Barta's bound for the XXZ model on a 20-site fragment of the square lattice

For 20 spins 1/2, H = Σ (SᵢˣSⱼˣ + SᵢʸSⱼʸ + 0.5 SᵢᶻSⱼᶻ) over 28 bonds: the path 5–6–…–10, the path 11–12–…–16, 1–2, 1–5, 2–6, 3–4, 3–9, 4–10, 5–11, 6–12, 7–13, 8–14, 9–15, 10–16, 11–17, 12–18, 15–19, 16–20, 17–18, 19–20. Bound the lowest energy E with total Sᶻ = 0, and the step from E to the lowest energy with Sᶻ = 1.

Bounds are rounded outwards (lower ones down, upper ones up) unless marked “about”, and the stars' minima are rounded down. Errors and the step's range come from the printed bounds.

Rotating the sublattice {1,3,6,8,10,11,13,15,18,20} by π about z (Marshall) makes every exchange element −1/2, so E ≥ min Hψ/ψ for any ψ > 0 on the 184,756 configurations with 10 spins down. If a counts antiparallel bonds, ψ = 1 has Hψ/ψ = 3.5 − 0.75a. As a is at most 28 and averages 28×2×10×10/(20×19) = 280/19, −17.5 ≤ E ≤ −7.552.

Take ψ = tᵃ with t = 1.22. Exchanging an antiparallel bond's spins adds −½t^(the change in a) to the diagonal energy. The worst configuration at 14 of the 25 values of a:
a | configurations | down spins of the worst | Hψ/ψ
28 | 2 | {2,4,5,7,9,12,14,16,17,19} | −3.5 − ½(4t⁻² + 4t⁻³ + 10t⁻⁴ + 8t⁻⁵ + 2t⁻⁶) ≥ −9.986
25 | 16 | {1,4,6,7,9,12,14,16,17,19} | −2.75 − ½(t + 1 + 3t⁻¹ + 7t⁻² + 3t⁻³ + 5t⁻⁴ + 4t⁻⁵ + t⁻⁶) ≥ −10.288
23 | 248 | {1,4,6,8,9,12,13,16,17,19} | −2.25 − ½(t + 3 + 3t⁻¹ + 10t⁻² + 5t⁻³ + t⁻⁴) ≥ −10.552
22 | 692 | {1,3,6,8,10,12,13,16,17,19} | −2 − ½(2t + 3 + 6t⁻¹ + 8t⁻² + 2t⁻³ + t⁻⁴) ≥ −10.643
21 | 1528 | {2,4,5,7,9,11,13,15,16,18} | −1.75 − ½(t² + 2t + 2 + 7t⁻¹ + 7t⁻² + 2t⁻³) ≥ −10.486
19 | 6784 | {2,3,5,6,10,13,14,16,17,19} | −1.25 − ½(2t² + 3t + 5 + 6t⁻¹ + 3t⁻²) ≥ −10.536
17 | 18,760 | {1,4,7,8,9,11,12,15,18,19} | −0.75 − ½(t³ + 3t² + 4t + 5 + 3t⁻¹ + t⁻²) ≥ −10.396
15 | 29,304 | {2,4,5,6,7,10,14,15,16,17} | −0.25 − ½(t⁶ + 2t³ + 3t² + 7 + 2t⁻¹) ≥ −10.267
13 | 23,656 | {1,4,10…16,18} | 0.25 − ½(t⁶ + 2t⁴ + 2t³ + 3t² + 3 + 2t⁻¹) ≥ −9.983
11 | 9480 | {1,3,5,8,9,11,14,15,16,17} | 0.75 − ½(2t⁵ + 3t⁴ + t³ + 3t² + t + 1) ≥ −9.527
9 | 2104 | {3…11,17} | 1.25 − ½(t⁶ + 3t⁴ + 2t³ + 3t²) ≥ −7.771
7 | 304 | {1…6,9,10,11,12} | 1.75 − ½(t⁵ + 2t⁴ + 3t³ + t²) ≥ −5.285
5 | 40 | {1,2,5,6,7,8,12,13,14,18} | 2.25 − ½(2t⁵ + t³ + 2t²) ≥ −2.850
2 | 2 | {1,2,5,6,7,11,12,13,17,18} | 3 − ½(2t⁴) ≥ 0.784
The other values of a give at least −10.639, so E ≥ −10.643. Raising t worsens the row a = 19, and lowering it a = 22. Numerically, those values of a hold 14% and 9.1% of the true state's weight.

For comparison, a star of d bonds with Sᶻ = m has its lowest level at −Δ/4 − ½√((d+1)²/4 + (Δ² − 1)m²) if |m| ≤ (d − 1)/2, where Δ = 0.5 is the zz coupling. Its polarized states, at Δd/4, lie higher. H is the sum of the stars of 2, 3 and 4 bonds around {1,3,6,8,10,11,13,15,18,20}, with the minima −0.125 − ½√(1.5² − 0.75×0.5²), −0.125 − 4/4 and −0.125 − ½√(2.5² − 0.75×0.5²), so E ≥ −4×0.844 − 4×1.125 − 2×1.357 = −10.59.

The eigenvector certifies −9.47681 ≤ E ≤ −9.47680. Barta's and Rayleigh's bounds, each optimized, with parameters counted after symmetry and errors relative to that upper end:
  tᵃ (1 parameter, 0.3 s): −10.641 (12%) and −8.930 (5.8%)
  a factor per bond (9 parameters, 0.7 s): −10.392 (9.7%) and −9.073 (4.3%)
  + pairs at distance 2 (19 parameters, 2 s): −9.973 (5.2%) and −9.329 (1.6%)
  + all pairs (50 parameters, 4 s): −9.818 (3.6%) and −9.463 (0.15%)
Rayleigh's best t is about 1.298, and at its unrounded value Barta's bound is about −12.6.

With 9 spins down, such functions give [−9.565, −9.194]. So by them alone the step lies between −9.565 + 9.463 = −0.102 and −9.194 + 9.818 = 0.624, which doesn't even show its sign. That sector's eigenvector certifies [−9.21528, −9.21527], and the two eigenvectors narrow the difference to [0.26152, 0.26154].